A two-dimensional exciton moving across a magnetic field

An electron and a hole with mass ratio m_h/m_e = 4 have pseudomomentum K = 1 across a field B = 2, which puts their guiding centres K/B = 0.5 apart. In units with reduced mass and Coulomb coupling 1, their relative motion has H = ½(p + A)² + 0.32(x − 0.5)² + 0.32y² − 1/r, with A = (−0.6y, 0.6x). Enclose E, the lowest level, in the 2D continuum.

Bounds, including intermediate ones, are rounded outwards (lower ones down, upper ones up). Gaps and percentages come from the printed numbers.

Expanded, H = H₀ − 1/r with H₀ = ½p² + ½r² − 0.32x + 0.6L_z + 0.08. Its normal modes have Ω⁴ − 2.72Ω² + 0.4096 = 0, or Ω = 0.4 and 1.6. So its spectrum starts at E₀ = 1.

By the diamagnetic inequality, 0.48(p + A)² − 1/r ≥ −2/0.96. The rest of H is at least 0.161, so E ≥ −1.923. Giving 0.29p² to the attraction puts its level n = 1/2 at −2/0.58. Then H₀ − 0.29p² has Ω⁴ − 1.56Ω² + 0.0036 = 0, or Ω = 0.04807 and 1.248; and a classical minimum of −0.2784, so it's at least 0.369. Together, E ≥ −3.080. From above, the trial function e^(−λr) with n, m = 1/2, 0 has ⟨H⟩ = 0.5λ² − 2λ + 0.08 + 0.75/λ², and λ = 2.2 gives E ≤ −1.745.

To prove E ≥ ε, show that H − ε has no negative eigenvalue. For a share t of the kinetic energy, write H − ε = [t(p² + λ²)/2 − 1/r] + W. The bracket is diagonal in the Sturmians, which are Coulomb functions with the common exponent λ and ⟨1/r⟩ = 1. Its entries are tλn − 1, with n = radial nodes + |m| + ½, so only the first few are negative. If W ≥ 0, then W ≥ WP(PWP)⁻¹PW for any projector P (Aronszajn), and with P on a few Sturmians that leaves a finite matrix. For one function φ, with w = ⟨s, Wφ⟩ on each Sturmian s, the determinant changes sign, so that one negative eigenvalue is lifted, if ⟨φ, Wφ⟩ + Σw²/(tλn − 1) < 0. Sturmians left out of a table have w = 0.

Take t = 0.61, λ = 2.2 and ε = −1.783. Then H₀ − 0.305p² has Ω⁴ − 1.5Ω² + 0.0009 = 0, or Ω = 0.0244998 and 1.22450; and a classical minimum of −0.5856, so it's at least 0.038899. That is at least ε + tλ²/2 = −0.3068, so W ≥ 0. For the single Sturmian φ with n, m = 1/2, 0, which L_z annihilates,
  Wφ = [0.429/r − 0.557 + ½r² − 0.32x]φ.
The table has each operator's element between s and φ at λ = 1. By scaling, w is their sum with the weights −0.557/2.2 ≈ −0.25318, 0.5/2.2³ ≈ 0.046957 and −0.32/2.2² ≈ −0.066116, plus 0.429 for s = φ.
s (n, m) | overlap | r² | x | w | tλn − 1 | w²/(tλn − 1)
1/2, 0 | 1/2 | 3/4 | 0 | 0.3376 | −0.329 | −0.3464
3/2, 0 | −1/2 | −9/4 | 0 | 0.02094 | 1.013 | 4.3e-4
3/2, 1 | 0 | 0 | 3√2/8 | −0.03506 | 1.013 | 0.0012
3/2, −1 | 0 | 0 | 3√2/8 | −0.03506 | 1.013 | 0.0012
5/2, 0 | 0 | 9/4 | 0 | 0.1057 | 2.355 | 0.004744
5/2, 1 | 0 | 0 | −√6/8 | 0.02024 | 2.355 | 1.7e-4
5/2, −1 | 0 | 0 | −√6/8 | 0.02024 | 2.355 | 1.7e-4
7/2, 0 | 0 | −3/4 | 0 | −0.03522 | 3.697 | 3.4e-4
The last column and ⟨φ, Wφ⟩ = 0.3376 add up to −5.5e-4 < 0. That lifts the bracket's only negative entry, so E ≥ −1.783.

A mixture φ = Σ c·s does better, at t = 0.51, λ = 3 and ε = −1.77. Then H₀ − 0.255p² has Ω⁴ − 1.7Ω² + 0.0169 = 0, or Ω = 0.1 and 1.3; and a classical minimum of −0.112985, so it's at least 0.58701. That covers ε + tλ²/2 = 0.525. With ⟨X⟩ for ⟨s, Xφ⟩ at λ = 3,
  w = ⟨s, Wφ⟩ = 1.47·n·c − 2.65⟨1⟩ + 0.5⟨r²⟩ − 0.32⟨x⟩, as L_z annihilates φ.
s (n, m) | c | ⟨1⟩ | ⟨r²⟩ | ⟨x⟩ | w | tλn − 1 | w²/(tλn − 1)
1/2, 0 | 6 | 1.1667 | 0.25000 | 0 | 1.443 | −0.235 | −8.861
3/2, 0 | −1 | −1.500 | −0.8611 | 0 | 1.339 | 1.295 | 1.384
3/2, 1 | 0 | 0 | 0 | 0.5303 | −0.1697 | 1.295 | 0.022
3/2, −1 | 0 | 0 | 0 | 0.5303 | −0.1697 | 1.295 | 0.022
5/2, 0 | 0 | 0.3333 | 1.083 | 0 | −0.3417 | 2.825 | 0.041
5/2, 1 | 0 | 0 | 0 | −0.4423 | 0.1415 | 2.825 | 0.0071
5/2, −1 | 0 | 0 | 0 | −0.4423 | 0.1415 | 2.825 | 0.0071
7/2, 0 | 0 | 0 | −0.5833 | 0 | −0.2917 | 4.355 | 0.020
7/2, 1 | 0 | 0 | 0 | 0.09623 | −0.03079 | 4.355 | 2.2e-4
7/2, −1 | 0 | 0 | 0 | 0.09623 | −0.03079 | 4.355 | 2.2e-4
9/2, 0 | 0 | 0 | 0.1111 | 0 | 0.05555 | 5.885 | 5.2e-4
Here Σ cw = 7.319 and the last column sums to −7.357. Their total is negative, so E ≥ −1.77.

Now P takes all Sturmians with n ≤ N. The upper bound is Rayleigh–Ritz's in the same shells, with its own λ, and both are checked in interval arithmetic.
N | functions | λ | t | lower | upper | gap/binding | seconds, given λ
1/2 | 1 | 2.2 | 0.61 | −1.781 | −1.745 | 0.013 | 0.02
3/2 | 4 | 1.8 | 0.62 | −1.7670 | −1.7592 | 0.0028 | 0.02
5/2 | 9 | 2.5 | 0.6 | −1.76213 | −1.76057 | 5.6e-4 | 0.02
9/2 | 25 | 2.5 | 0.6 | −1.761359 | −1.761328 | 1.1e-5 | 0.02
13/2 | 49 | 4 | 0.31 | −1.76134312 | −1.76134232 | 2.9e-7 | 0.03
The binding energy obeys 2.76134232 ≤ E₀ − E ≤ 2.76134312, and relative gaps use its lower end. The earlier lower bounds fall short of the best upper one by 5.9% (diamagnetic inequality), 48% (shared kinetic energy), 0.78% (one-function projection) and 0.31% (mixture).

Perturbation theory from −2 adds 0.2675 at first order, and −0.03882 (|m| = 0) and −0.0084 (|m| = 1) at second order. Its total, −1.7797, is below the best lower bound by 0.66% of the binding energy.

Keeping only the lowest angular momenta, at N = 9/2 and the same λ, with t searched afresh:
max abs(m) | its weight in ψ at N = 13/2 (uncertified) | lower | upper
0 | 0.9980 | −1.7645 | −1.7561
1 | 0.0019 | −1.761366 | −1.761312
2 | 5.0e-6 | −1.761359 | −1.761328
3 | 2.2e-8 | −1.761359 | −1.761328

The best Ritz function's moments (uncertified), with the first trial's in brackets, are ⟨1/r⟩ ≈ 4.25 (4.40), ⟨x²⟩ ≈ 0.151 (0.155), ⟨y²⟩ ≈ 0.148 (0.155), ⟨x⟩ ≈ 0.0323 (0) and ⟨L_z⟩ ≈ −7.55e-4 (0).

Varying K/B, which leaves E₀ the same:
K/B | binding at least | at most
0.05 | 2.8354 | 2.8355
0.3 | 2.8092 | 2.8093
0.5 | 2.7613 | 2.7614
0.65 | 2.7097 | 2.7098

The lowest level of H + gx is concave in g, and its slope is the mean ⟨x⟩. So the chords between lower bounds at ±g and E ≤ −1.76134232 enclose that mean.
g | lower at g | lower at −g | mean ≥ | ≤
0.1 | −1.75862756 | −1.76509242 | 0.027 | 0.038
0.01 | −1.76102539 | −1.76167115 | 0.0316 | 0.0329
0.001 | −1.76131089 | −1.76137546 | 0.0314 | 0.0332
The exciton's velocity is dE/dK = 0.32·(0.5 − ⟨x⟩), so 0.14947 ≤ dE/dK ≤ 0.14989, against 0.16 without the field.